# Bounds from the two-particle reduced Hamiltonian: 4 electrons in 4 orbitals of AlN at 2.60 Å

AlN, with its nuclei 2.60 Å apart along z. We keep 4 electrons in 4 localized ROHF/cc-pVDZ orbitals of the triplet, and freeze the other 16. Filled in the mean field: 1 = px(N). Half filled: 2 = py(N), 3 = σ(Al–N). Empty: 4 = px(Al).

H = Σ h_pq E_pq + ½ Σ (pq|rs) (E_pq E_rs − δ_qr E_ps), where E_pq = a†_p↑ a_q↑ + a†_p↓ a_q↓. It is defined by these rounded integrals, in units of 10 millihartree, with h_pq = h_qp and (pq|rs) = (qp|rs) = (rs|pq). Any others are zero.
h11 = −185, h22 = −196, h33 = −188, h44 = −84, h14 = 33
(11|11) = 56, (11|22) = 54, (11|33) = 51, (11|44) = 23, (22|22) = 65, (22|33) = 54, (22|44) = 22, (33|33) = 56, (33|44) = 23, (44|44) = 30
(12|12) = 3, (13|13) = 3, (14|14) = 5, (23|23) = 3, (34|34) = 1
(11|14) = −12, (22|14) = −12, (33|14) = −10, (44|14) = 1
(12|24) = −1, (13|34) = −1

Proved bounds are rounded outwards, and the gaps between them come from the printed numbers. Means, estimates and other approximate numbers below are rounded one at a time, so a list of them can miss its exact total in the last digit, and one that shows as zero may just be small. The bounds and gains that are used to compare choices come from unrounded coefficients, so a proof with rounded ones can differ from them. Choices that are combined are tuned again together, so their gains do not simply add.

The aim is to bound the lowest energy E of 4 electrons from below, with a proof that diagonalizes only a two-particle matrix.

## A trial state

H is small enough to diagonalize numerically, so we use the ground state and its energy to choose a short trial state, allowing up to nine configurations and 36 determinants in all. For an upper bound, mix these configurations, where |↑↑20⟩ means a†_1↑ a†_2↑ a†_3↑ a†_3↓ acting on the vacuum, and so on:
φ1 = |↑↑20⟩
φ2 = |0↑2↑⟩
The determinant |↑↑20⟩ has the energy −185 − 196 − 2·188 + 56 + 54 + 2·51 + 2·54 − 3 − 3 − 3 = −446. By the Slater–Condon rules, the lower triangle of ⟨φi|H + 446|φj⟩ is
φ1: 0
φ2: −3, 18
Take ψ = 10 φ1 + 2 φ2. Then ⟨ψ|H + 446|ψ⟩ = −48 and ⟨ψ|ψ⟩ = 104, so E ≤ −446 − 48/104 ≤ −446.46.

## Putting every pair in the lowest pair state

Each of N particles belongs to N − 1 pairs, so H is the sum over all pairs of M/(N − 1), where M = h(1) + h(2) + (N − 1) v(1, 2) is Coleman's reduced Hamiltonian for two particles, and v is the repulsion. If M's lowest eigenvalue is m, then M − m is a sum of projectors on pair states, each of which contributes the square of an operator that removes a pair. There are N(N − 1)/2 pairs, so E ≥ N m/2.

Write s12 for the singlet pair state of orbitals 1 and 2, t12 for their triplets, and so on. The diagonal of M is 2 h_pp + (N − 1)(pp|pp) for s_pp, and h_pp + h_qq + (N − 1)((pp|qq) ± (pq|pq)) for s_pq and t_pq. All eigenvalues below include the off-diagonal elements too, and were bounded in exact arithmetic.

With N = 4 electrons, the diagonal is
s11 −202, s12 −210, s13 −211, s14 −185, s22 −197, s23 −213, s24 −214, s33 −208, s34 −200, s44 −78
t12 −228, t13 −229, t14 −215, t23 −231, t24 −214, t34 −206
Its lowest singlet and triplet eigenvalues are at least −218.33 and −231, so E ≥ −2·231 = −462.

The same can be done with the 4 holes. The completely filled state has the energy −221. Holes repel each other as electrons do, and their one-particle matrix is minus the Fock matrix of that state, h′_pq = −h_pq − Σ_r (2 (pq|rr) − (pr|rq)):
h′11 = −116, h′22 = −123, h′33 = −117, h′44 = −76, h′14 = 20

With N = 4 holes, the diagonal is
s11 −64, s12 −68, s13 −71, s14 −108, s22 −51, s23 −69, s24 −133, s33 −66, s34 −121, s44 −62
t12 −86, t13 −89, t14 −138, t23 −87, t24 −133, t34 −127
Its lowest singlet and triplet eigenvalues are at least −138.15 and −138, so E ≥ −221 − 2·138.15 = −497.3.

Electrons do better, so go on with electrons. The bound is still about 15.5 below the upper bound.

## Limits on how the pairs can be distributed

From now on let s12 and t12 also stand for the mean numbers of electron pairs in those states, and n1 for the mean number of electrons in orbital 1. Counting pairs gives 3 n1 = 2 s11 + Σ_q (s1q + t1q), over q ≠ 1. The bound lets all 6 pairs sit in one state, which fermions can't do. None of these quantities can be negative:
- 3 − Σ s, summed over all singlet states, which is half the excess of the total spin squared over its least value.
- 1 − n_p + s_pp, 2 − n_p − n_q + 2 s_pq and 6 − 3 n_p − 3 n_q + 2 t_pq, from squaring the operators that add a pair of electrons (the Q condition).
- n_p − 2 s_pp, n_p + s_pq − t_pq and 3 n_p − 3 s_pq − t_pq, from squaring the operators that flip a spin in p, or move a particle from p to q without or with a spin matrix (the G condition).
Subtracting any positive multiples of them from H only lowers it, and changes only the diagonal of M and a constant. Subtracting x s_pq or x t_pq lowers that element by 3x, and subtracting x n_p lowers each element by x for each of its particles in p.

Optimizing all 45 quantities together shows that they could raise the bound to about −449.65 (computed, not proved), and we look for a short proof that comes close to that. We add a few quantities at a time, and stop when the rest would close little of the gap to the upper bound.

## Round 1

The bound so far would be reached by about these numbers of pairs, after sharing out any under 0.1 among the rest:
t23 = 6
They imply n ≈ (0.00, 2.00, 2.00, 0.00), against (0.96, 1.00, 2.00, 0.04) in ψ. By itself a quantity can help only if it is negative for these numbers, and it can be used most heavily if it is nearly zero in ψ. Each table has a selection of the quantities not yet subtracted. Of those that are clearly negative, it has up to seven that are most negative compared with their effect on M, and any with Σ s. Of those that are clearly positive, it has the one that is smallest in ψ. The last column is what each quantity would add alone, with the best multiples (computed, not proved).

| quantity | for these numbers | in ψ | gain |
| --- | --- | --- | --- |
| 1 − n2 + s22 | −1.00 | 0.00 | 0.5 |
| 1 − n3 + s33 | −1.00 | 0.00 | 3.0 |
| n3 − 2 s33 | 2.00 | 0.00 | 0.0 |
| 2 − n2 − n3 + 2 s23 | −2.00 | 0.00 | 1.1 |
| n2 + s23 − t23 | −4.00 | 0.00 | 1.1 |
| n3 + s23 − t23 | −4.00 | 1.00 | 0.7 |

Optimizing these together, and leaving out those that add little, leads us to subtract
2.5(1 − n3 + s33) + 0.5(2 − n2 − n3 + 2 s23)

This leaves the constant 3.5 to pay, and the diagonal of M becomes
s11 −202, s12 −209.5, s13 −208, s14 −185, s22 −196, s23 −212.5, s24 −213.5, s33 −209.5, s34 −197, s44 −78
t12 −227.5, t13 −226, t14 −215, t23 −227.5, t24 −213.5, t34 −203
Its lowest singlet and triplet eigenvalues are at least −217.83 and −227.5, so E ≥ −2·227.5 − 3.5 = −458.5.

## Round 2

The bound so far would be reached by about these numbers of pairs, after sharing out any under 0.1 among the rest:
t12 = 3, t13 = 2.83, t34 = 0.17
They imply n ≈ (1.94, 1.00, 1.00, 0.06).

| quantity | for these numbers | in ψ | gain |
| --- | --- | --- | --- |
| 1 − n1 + s11 | −0.94 | 0.04 | 2.5 |
| n3 − 2 s33 | 1.00 | 0.00 | 0.0 |
| 2 − n1 − n2 + 2 s12 | −0.94 | 0.04 | 2.3 |
| n1 + s12 − t12 | −1.06 | 0.00 | 2.5 |
| n2 + s12 − t12 | −2.00 | 0.04 | 4.4 |
| 2 − n1 − n3 + 2 s13 | −0.94 | 0.00 | 2.5 |
| n1 + s13 − t13 | −0.89 | 0.00 | 0.8 |
| n3 + s13 − t13 | −1.83 | 1.04 | 1.6 |

Optimizing these together with the ones subtracted earlier, and leaving out those that add little, leads us to subtract, in all,
1.3(1 − n1 + s11) + 5.1(1 − n3 + s33) + 1.9(n1 + s12 − t12) + 3.2(2 − n1 − n3 + 2 s13) + 3(2 − n2 − n3 + 2 s23)

This leaves the constant 18.8 to pay, and the diagonal of M becomes
s11 −200.7, s12 −210.1, s13 −216.3, s14 −182.4, s22 −191, s23 −216.7, s24 −211, s33 −200.7, s34 −188.7, s44 −78
t12 −216.7, t13 −215.1, t14 −212.4, t23 −216.7, t24 −211, t34 −194.7
Its lowest singlet and triplet eigenvalues are at least −216.7 and −216.74, so E ≥ −2·216.74 − 18.8 = −452.28.

## Round 3

The bound so far would be reached by about these numbers of pairs, after sharing out any under 0.1 among the rest:
s12 = 0.64, s23 = 0.37, s24 = 0.74, t12 = 1.65, t13 = 0.74, t23 = 1.86
They imply n ≈ (1.01, 1.75, 0.99, 0.25).

| quantity | for these numbers | in ψ | gain |
| --- | --- | --- | --- |
| 1 − n2 + s22 | −0.75 | 0.00 | 1.4 |
| n3 − 2 s33 | 0.99 | 0.00 | 0.0 |
| 3 n1 − 3 s12 − t12 | −0.54 | 1.92 | 0.1 |
| n3 + s23 − t23 | −0.50 | 1.00 | 0.6 |
| 3 n4 − 3 s24 − t24 | −1.48 | 0.08 | 0.9 |

Optimizing these together with the ones subtracted earlier, and leaving out those that add little, leads us to subtract, in all,
3.1(1 − n1 + s11) + 2.1(1 − n2 + s22) + 6.4(1 − n3 + s33) + 1.6(n1 + s12 − t12) + 3.3(2 − n1 − n3 + 2 s13) + 3(2 − n2 − n3 + 2 s23)

This leaves the constant 24.2 to pay, and the diagonal of M becomes
s11 −201.7, s12 −204.9, s13 −213.3, s14 −180.2, s22 −193.1, s23 −213.2, s24 −208.9, s33 −201.8, s34 −187.3, s44 −78
t12 −213.3, t13 −211.5, t14 −210.2, t23 −213.2, t24 −208.9, t34 −193.3
Its lowest singlet and triplet eigenvalues are at least −213.3 and −213.3, so E ≥ −2·213.3 − 24.2 = −450.8.

## Round 4

The bound so far would be reached by about these numbers of pairs, after sharing out any under 0.1 among the rest:
s11 = 0.74, s13 = 0.43, s14 = 0.19, s33 = 0.11, t12 = 1.8, t13 = 1.41, t23 = 1.19, t34 = 0.13
They imply n ≈ (1.77, 1.00, 1.13, 0.11).

| quantity | for these numbers | in ψ | gain |
| --- | --- | --- | --- |
| n3 − 2 s33 | 0.91 | 0.00 | 0.0 |
| 2 − n1 − n2 + 2 s12 | −0.77 | 0.04 | 1.0 |
| n2 + s12 − t12 | −0.80 | 0.04 | 0.9 |
| 3 n4 − 3 s14 − t14 | −0.25 | 0.12 | 0.0 |
| n2 + s23 − t23 | −0.19 | 0.00 | 0.0 |
| n3 + s23 − t23 | −0.06 | 1.00 | 0.0 |

Optimizing these together with the ones subtracted earlier, and leaving out those that add little, leads us to subtract, in all,
4.5(1 − n1 + s11) + 4.5(1 − n2 + s22) + 6.1(1 − n3 + s33) + 1.7(2 − n1 − n2 + 2 s12) + 3.3(2 − n1 − n3 + 2 s13) + 3(2 − n2 − n3 + 2 s23)

This leaves the constant 31.1 to pay, and the diagonal of M becomes
s11 −196.5, s12 −201.5, s13 −208.9, s14 −175.5, s22 −192.1, s23 −209.4, s24 −204.8, s33 −201.5, s34 −187.6, s44 −78
t12 −209.3, t13 −207.1, t14 −205.5, t23 −209.4, t24 −204.8, t34 −193.6
Its lowest singlet and triplet eigenvalues are at least −209.4 and −209.4, so E ≥ −2·209.4 − 31.1 = −449.9.

## Where the slack is

As we saw, all the quantities together give about −449.65. They only change the diagonal of M. The full D, Q and G conditions, whose squares also mix different orbitals, would give about −446.54 with the same limit on the spin (both computed, not proved).

The lower bound is at most 3.44 below the upper bound. Evaluating each nonnegative part in ψ shows where that slack lies.

| part | slack |
| --- | --- |
| 4.5(1 − n1 + s11) | 0.17 |
| 4.5(1 − n2 + s22) | 0.00 |
| 6.1(1 − n3 + s33) | 0.00 |
| 1.7(2 − n1 − n2 + 2 s12) | 0.07 |
| 3.3(2 − n1 − n3 + 2 s13) | 0.00 |
| 3(2 − n2 − n3 + 2 s23) | 0.00 |
| the pairs above the lowest eigenvalue of M | 3.20 |

## Result

So −449.90 ≤ E ≤ −446.46 is proved for this Hamiltonian. The window is 3.44 wide (about 34 millihartree). Diagonalizing in floating point gives E ≈ −446.52, which isn't part of the proof.